Boundary terms in a cluster bound for the Emery model on the CuO₂ plane

Spin-½ holes move on an infinite two-dimensional lattice with sites A, B and C in each cell. A is copper, and the rest oxygen. Each cell's bonds, with the far end's cell offset in brackets, are of two types:
  α (Cu–O): A–B, A–C, B–A(1,0), C–A(0,1), with t = 1, V = 1
  β (O–O): B–C, B–C(1,0), C–B(0,1), B–C(1,−1), with t = 0.5, V = 0
Coordination numbers are 4 for A, and 6 for B and C.

  H = Σ_bonds [−t T_ij + V n_i n_j] + Σ_sites [U d_i + ε n_i],

with T_ij = Σ_σ (c†_iσ c_jσ + h.c.), n_i = n_i↑ + n_i↓ and d_i = n_i↑ n_i↓. Here U = 8, ε = 0 on A; U = 0, ε = 2 on B and C. There are n = 5/12 holes per site, or 5/4 per cell, and e is the ground-state energy per site.

Take the cluster A01 B01 C10 A11 B11 C11, with sites numbered 1 to 6 in that order. Sites are named by position, so B10 is site B of cell (1,0). Which equalities between the means of equivalent operators raise its lower bound on e most, starting from equal weights?

Bounds are rounded outwards (lower ones down, upper ones up), and a tiny safety margin can shift even round values. Gaps and percentages come from the printed numbers.

Averaging a ground state over the lattice's symmetries keeps its energy and gives equivalent terms equal means. The equivalent sites are B ~ C. So if a cluster operator h has the same total coefficient, for each type of term, as one cell of H − μ Σ n_i, then 3e − 1.25μ = ⟨h⟩, which is at least the lowest level λ of h over all sectors of particle number and Sᶻ. Each bound has its own best μ, and a cluster's means refer to a mixture of the lowest states of h with the right density. The cluster has the bonds α 12 24 34 45 46, β 23 26 35 56. Equal weights give
  h = −0.8(T_12 + T_24 + T_34 + T_45 + T_46) − 0.5(T_23 + T_26 + T_35 + T_56) + 4(d_1 + d_4) + 0.8(n_1 n_2 + n_2 n_4 + n_3 n_4 + n_4 n_5 + n_4 n_6) + (n_2 + n_3 + n_5 + n_6) − μ[0.5(n_1 + n_2 + n_3 + n_4 + n_5 + n_6)],
and e ≥ −0.8215 at μ ≈ 0.30. The largest sector has 400 states. Some of the means that should agree are (uncertified)
  d_1 0.002, d_4 0.051;
  n_2 0.390, n_3 0.325, n_5 0.351;
  T_12 0.682, T_24 0.802, T_34 0.845, T_45 0.864;
  n_1 n_2 0.100, n_2 n_4 0.138, n_3 n_4 0.100, n_4 n_5 0.110;
  T_23 0.606, T_35 0.669;
  n_1 0.542, n_4 0.567.

Upper bounds come from trial states. Uncorrelated sites, filled at random so as to minimize just the on-site terms, have energy 1/3. A Hartree–Fock state in a tripled cell (local spins up to 0.22, hardly any net spin) gives e ≤ −0.3858. Separate strips holding 13/16 of the bonds, in matrix-product states of bond dimension 50, give e ≤ −0.3552. A gap is the distance from a lower bound to −0.3858, relative to the energy 1/3 + 0.3858 ≈ 0.7191 gained over the uncorrelated sites.

If operators F and G are equivalent in the lattice, a multiple of F − G may be added to h, and the best one forces ⟨F⟩ = ⟨G⟩. Below, operators are averaged over the permutations generated by (3 6). We write X_ij = Σ_σ (c†_iσ c_jσ + h.c.) n_i,−σ and Y_ij = Σ_σ (c†_iσ c_jσ + h.c.)(n_i,−σ − n_j,−σ)². For the five types of operator whose means disagree most, among simple ones on up to three orbitals, imposing just the most violated relation gives
  Y_45 − Y_12, with mean 0.228: e ≥ −0.8105;
  T_45 − T_12, with mean 0.182: e ≥ −0.8172;
  X_45 − X_12, with mean 0.177: e ≥ −0.7961;
  T_36 − T_25, with mean 0.083: e ≥ −0.8202;
  n_2 T_36 − n_3 T_25, with mean 0.077: e ≥ −0.8095.
Each step below makes such trials and keeps the best, reoptimizing all coefficients. An arrow is a translation, and ~ another symmetry.
step | F | G | their sites | ⟨F⟩, ⟨G⟩ before | both after | lower bound | its rise as a share of the starting gap
1 | X_45 | X_12 | A11 B11 → A01 B01 | 0.206, 0.029 | 0.116 | −0.7961 | 5.8%
2 | n_2 T_34 | n_5 T_34 | B01 C10 A11 ~ B11 C10 A11 | 0.224, 0.119 | 0.166 | −0.7854 | 2.5%
3 | n_1 | n_4 | A01 → A11 | 0.628, 0.473 | 0.520 | −0.7735 | 2.7%
4 | n_5 T_36 | n_3 T_25 | B11 C10 C11 ~ C10 B01 B11 | 0.154, 0.063 | 0.096 | −0.7588 | 3.4%
5 | n_2 T_35 | n_3 T_26 | B01 C10 B11 ~ C10 B01 C11 | 0.164, 0.100 | 0.126 | −0.7522 | 1.5%
6 | T_34 | T_12 | C10 A11 ~ A01 B01 | 0.808, 0.650 | 0.757 | −0.7465 | 1.3%
7 | n_2 | n_3 | B01 ~ C10 | 0.411, 0.322 | 0.361 | −0.7373 | 2.1%
8 | n_4 T_12 | n_1 T_24 | A11 A01 B01 ~ A01 B01 A11 | 0.336, 0.272 | 0.299 | −0.7337 | 0.8%
9 | n_4 T_36 | n_4 T_25 | A11 C10 C11 ~ A11 B01 B11 | 0.186, 0.129 | 0.155 | −0.7309 | 0.6%

At step 4 the largest mismatch, 0.115 between T_36 and T_25, would have gained 0.0024, against 0.0147 for the one kept. Steps 1, 2, 4, 5, 8 and 9 bring in operators that h did not contain. Rounded to three decimals, the final certificate, at μ = 1.06, adds to h
  1.081(X_45 − X_12) + 0.467(n_2 T_34 − n_5 T_34) + 1.026(n_1 − n_4) + 0.011(n_5 T_36 − n_3 T_25) + 0.377(n_2 T_35 − n_3 T_26) + 0.754(T_34 − T_12) + 0.963(n_2 − n_3) + 0.387(n_4 T_12 − n_1 T_24) + 0.287(n_4 T_36 − n_4 T_25).
With 0, 1, 2, … holes the lowest levels are about 0.00, −2.44, −3.518, −3.517, −3.518, −3.518, −3.17, −2.34, −1.33, 2.87, 8.24, 16.12, 25.64. The proved minimum gives e ≥ [−3.5180 + 1.06 × 1.25]/3 = −0.7310. A separate certificate, not shown, has less rounded coefficients, and its own minimum over all particle numbers gives −0.7309.

Optimizing the weights of H's terms imposes 11 relations and gives −0.7293. Whole families, with S_i the spin at i, P_ij = c†_i↑ c†_i↓ c_j↓ c_j↑ + h.c., S_ij = ½ c†_i σ c_j + h.c. (σ being the Pauli matrices) and R_kij = c†_k↑ c†_k↓ (c_i↓ c_j↑ + c_j↓ c_i↑) + h.c., add to that:
family | more relations | lower bound | share of that gap closed
+ S_i·S_j | 5 | −0.7197 | 2.8%
+ S_k·S_ij | 13 | −0.7205 | 2.6%
+ X_ij | 12 | −0.7216 | 2.2%
+ n_i d_j | 12 | −0.7239 | 1.6%
+ n_k T_ij | 13 | −0.7241 | 1.5%
+ n_k S_i·S_j | 13 | −0.7243 | 1.5%
+ d_k T_ij | 13 | −0.7250 | 1.3%
+ n_i n_j | 2 | −0.7261 | 0.9%
+ Y_ij | 5 | −0.7262 | 0.9%
+ R_kij | 13 | −0.7263 | 0.9%
+ d_i d_j | 5 | −0.7264 | 0.8%
+ d_k S_i·S_j | 13 | −0.7264 | 0.8%
+ d_i | 2 | −0.7264 | 0.8%
+ n_k n_i n_j | 4 | −0.7265 | 0.8%
+ T_ij | 1 | −0.7267 | 0.8%
+ P_ij | 5 | −0.7270 | 0.7%
+ the families on up to two orbitals together | 49 | −0.7160 | 3.9%
+ the families on up to three orbitals together | 131 | −0.7147 | 4.3%
The first eight families' largest mismatches at the optimized weights are S_1·S_2 −0.049 against S_3·S_4 −0.073; S_4·S_25 −0.123 against S_4·S_36 −0.146; X_52 0.094 against X_36 0.050; n_3 d_6 0.037 against n_2 d_5 0.006; n_4 T_36 0.178 against n_4 T_25 0.120; n_3 S_2·S_5 0.003 against n_5 S_3·S_6 −0.007; d_3 T_56 0.034 against d_5 T_23 0.006; n_3 n_6 0.147 against n_2 n_5 0.109.
The last row took 17 s from a warm start, and the nine chosen relations reach 85% of its gain over their starting point.

The gap 0.3289 of the best bound splits among the terms of H by the difference of their uncertified means:
term | coefficient per site | mean in the bound | in the best trial state | part of the gap
d_i on A | 8/3 | 0.0227 | 0.0373 | 0.039
n_i on B and C | 4/3 | 0.3773 | 0.3507 | −0.035
T_ij on α bonds | −4/3 | 0.7572 | 0.6454 | 0.149
n_i n_j on α bonds | 4/3 | 0.1120 | 0.1289 | 0.023
T_ij on β bonds | −2/3 | 0.6269 | 0.3967 | 0.153

Result: −0.7147 ≤ e ≤ −0.3858, a gap of 46%. The lower bound comes from adding the families on up to three orbitals together, by a separate certificate that is not shown.